Levels of the one-dimensional well (1 + 3x²)/(1 + x²)³, from integrals of the potential

On the whole line, H = −d²/dx² − g v(x), with v = (1 + 3x²)/(1 + x²)³. Write its levels as −κ², with κ₁ > κ₂ > …. Bound κ₁ for g = 0.2, 0.6, 1.4, 2.5, 5 and 12, using only integrals of v and its derivatives. Relative errors are in brackets.

Bounds are rounded outwards (lower ones down, upper ones up). Percentages come from the printed numbers.

The Faddeev–Zakharov trace identities say that Σκ = I₁ + m₀, Σκ³ = I₃ − 3m₂, Σκ⁵ = I₅ + 5m₄ and Σκ⁷ = I₇ − 7m₆. The I are the Korteweg–de Vries integrals below, and mₙ = −∫₀^∞ kⁿ ln|t(k)| dk/π, where t is the transmission amplitude. Since |t| ≤ 1, the mₙ are moments of a positive measure, and dropping them gives bounds that alternate in direction.

Here v′ = −12x³/(1 + x²)⁴ and v″ = 12x²(5x² − 3)/(1 + x²)⁵. Over the whole line, and enclosed in interval arithmetic,
∫v = 3π/4 ≈ 2.3561945
∫v² = 33π/64 ≈ 1.619884
∫v³ = 1773π/4096 ≈ 1.359874
∫v⁴ = 12675π/32768 ≈ 1.2152004
∫v′² = 45π/128 ≈ 1.1044662
∫vv′² = 1683π/8192 ≈ 0.6454224
∫v″² = 9π/8 ≈ 3.5342917

I₁ = (1/4)∫gv ≈ 0.5890486g
I₃ = (3/16)∫g²v² ≈ 0.3037282g²
I₅ = (5/32)∫(g³v³ − g²v′²/2) ≈ 0.2124803g³ − 0.08628642g²
I₇ = (35/256)∫(g⁴v⁴ − 2g³vv′² + g²v″²/5) ≈ 0.1661407g⁴ − 0.1764827g³ + 0.09664079g²

For g ≤ 1.4 there is exactly one level: I₁ > 0 requires one, a wall at x = 0 removes at most one, and a validated node count finds none on either side of it. So κ₁ lies above I₁ and I₅^(1/5) (if I₅ > 0), and below I₃^(1/3) and I₇^(1/7). Cauchy–Schwarz does better: m₂² ≤ m₀m₄ raises the lower bound, and m₄² ≤ m₂m₆ lowers the upper one. Errors are measured from the middle of the node count's interval.
- g = 0.2: the four integrals are about 0.117810, 0.0121491, −0.00175161 and 0.00271960. So κ₁ is above 0.117 (39%), and below 0.230 (20%) and 0.431 (125%). Cauchy–Schwarz leaves 0.143 (25%) to 0.220 (15%), and node counting gives 0.1917 < κ₁ < 0.1918.
- g = 0.6: the four integrals are about 0.353429, 0.109342, 0.0148326 and 0.0182023. So κ₁ is above 0.353 (23%) and 0.430 (6.6%), and below 0.479 (4.0%) and 0.565 (23%). Cauchy–Schwarz leaves 0.445 (3.4%) to 0.472 (2.5%), and node counting gives 0.4604 < κ₁ < 0.4605.
- g = 1.4: the four integrals are about 0.824668, 0.595307, 0.413925 and 0.343394. So κ₁ is above 0.824 (2.0%) and 0.8382 (0.27%), and below 0.84123 (0.094%) and 0.859 (2.2%). Cauchy–Schwarz leaves 0.8387 (0.21%) to 0.84088 (0.052%), and node counting gives 0.840443 < κ₁ < 0.840444.

With any number of levels, κ₁³ ≤ I₃, κ₁⁷ ≤ I₇ and κ₁² ≥ I₅/I₃. If κ₁³ has to exceed I₃/2, then κ₁⁵ + (I₃ − κ₁³)^(5/3) ≥ I₅ is stronger.
- g = 2.5: the four integrals are about 1.47262, 1.89830, 2.78071 and 4.33633. So κ₁ is below 1.2382 (0.80%) and 1.2332 (0.40%), and above 1.210 (1.5%) and 1.2262 (0.17%). As I₁ exceeds the best upper bound, there are at least two levels. Node counting gives 1.22834 < κ₁ < 1.22835, and numerically κ ≈ 1.228 and 0.3258, whose cubes make up 99% of I₃.
- g = 5: the four integrals are about 2.94524, 7.59321, 24.4029 and 84.1936. So κ₁ is below 1.966 (4.5%) and 1.8839 (0.17%), and above 1.792 (4.7%) and 1.88004 (0.033%). As I₁ exceeds the best upper bound, there are at least two levels. Node counting gives 1.880669 < κ₁ < 1.880670, and numerically κ ≈ 1.8807, 0.97786 and 0.12227, whose cubes make up 99.9% of I₃.
- g = 12: the four integrals are about 7.06858, 43.7369, 354.741 and 3154.05. So κ₁ is below 3.53 (13%) and 3.162 (1.4%), and above 2.84 (8.9%) and 3.019 (3.2%). As I₁ exceeds twice the best upper bound, there are at least three levels. Node counting gives 3.1173 < κ₁ < 3.1174, and numerically κ ≈ 3.1174, 2.2455, 1.2643 and 0.45952, whose cubes make up all but at most 0.01% of I₃.